The best order of 6 unequal line charges on a ring

6 classical particles move on a circle of radius 1: 4 of kind A (charge q = 1), 1 of kind B (charge q = 4) and 1 of kind C (charge q = 9). A pair at chord distance r adds −qq′ ln r. Find the order in the ground state, and enclose its energy E₀.

Bounds, including the cost of other orders, are rounded outwards (lower ones down, upper ones up), and the closest rival's energy down and its slack up. Percentages come from the printed bounds.

Clusters first. Each pair is best off diametrically opposite, which gives AA 6 × (−0.6931), AB 4 × (−2.7726), AC 4 × (−6.2383), BC 1 × (−24.9533). So E₀ ≥ −65.16. The sum of a triple's three such pair energies has the minimum (certified as below) AAA −1.648 (×4), AAB −5.306 (×6), AAC −11.878 (×6), ABC −30.378 (×4). Each pair lies in 4 triples, and dividing the total by 4 gives E₀ ≥ −57.81. The 15 clusters of 4, divided by 6, give −52.59. The 6 clusters of 5, divided by 4, give −48.48.

In a fixed cyclic order a pair's angle θ stays between 0 and 2π, and with r = 2 sin(θ/2) its energy has a second derivative of at least (1/4)qq′. Under shifts δ with Σqδ = 0, the pairs' Taylor terms ½ × (1/4)qq′(δ − δ′)² add up to (17/8)Σqδ², as Σq = 17. So trial angles with net torques G (per radian) bound their whole order by E ≥ E_trial − Σ (2/17)G²/q. Take AABAAC at 0, 30, 85, 140, 170, 265 degrees. For each later particle, a row gives the distance, the pair energy and the torque on that particle, each calculated from the angles.
A₁ | 0.518, 0.658, 1.866 | 1.351, −1.204, 2.183 | 1.879, −0.631, 0.182 | 1.992, −0.689, 0.044 | 1.475, −3.495, −4.123
A₂ | 0.923, 0.318, 3.842 | 1.638, −0.494, 0.35 | 1.879, −0.631, 0.182 | 1.774, −5.159, −2.343
B₃ | 0.923, 0.318, 3.842 | 1.351, −1.204, 2.183 | 2, −24.953, 0
A₄ | 0.518, 0.658, 1.866 | 1.774, −5.159, 2.343
A₅ | 1.475, −3.495, 4.123
particle | G | slack
A₁ | −0.152 | 0.0027
A₂ | −0.165 | 0.0032
B₃ | 0 | 0
A₄ | 0.165 | 0.0032
A₅ | 0.152 | 0.0027
C₆ | 0 | 0
The rows' pair energies sum to −5.361 − 5.966 − 25.839 − 4.501 − 3.495. The minimum for AABAAC is therefore in [−45.174, −45.161].

trial for AABAAC | lower | upper | gap/(Σ_pairs qq′)
equal spacing | −50.4 | −41.7 | 9.3%
equilibrium rounded to 5° | −45.174 | −45.161 | 0.014%
equilibrium rounded to 1° | −45.16750 | −45.16735 | 0.00016%
equilibrium rounded to 0.1° | −45.167442 | −45.167418 | 2.6×10⁻⁵%
Here Σ_pairs qq′ = 94. Measured from the final upper bound, the cluster bounds leave 21%, 13%, 7.9% and 3.5%.

The closest rival, AAABAC, taken at 0, 29, 57, 112, 171, 267, has the torques 0.028, −0.01, −0.035, −0.074, 0.019, 0.072, so it can't go below its energy less its slack, −45.1135 − 0.0006 = −45.1141. Certifying all 3 orders (up to rotation and reflection) at their equilibria, in interval arithmetic, took under 0.01 s.
rank | order | spacings, each to the nearest degree | E, at least
1 | AABAAC | 30, 56, 56, 30, 94, 94 | −45.167427
2 | AAABAC | 29, 28, 55, 59, 96, 93 | −45.1138
3 | AAAABC | 28, 27, 27, 55, 130, 93 | −44.911
The first equilibrium's energy is at most −45.167426. So −45.167427 ≤ E₀ ≤ −45.167426, and the ground state is AABAAC. Any inequivalent order costs at least 0.053 more, about 0.056% of Σ_pairs qq′.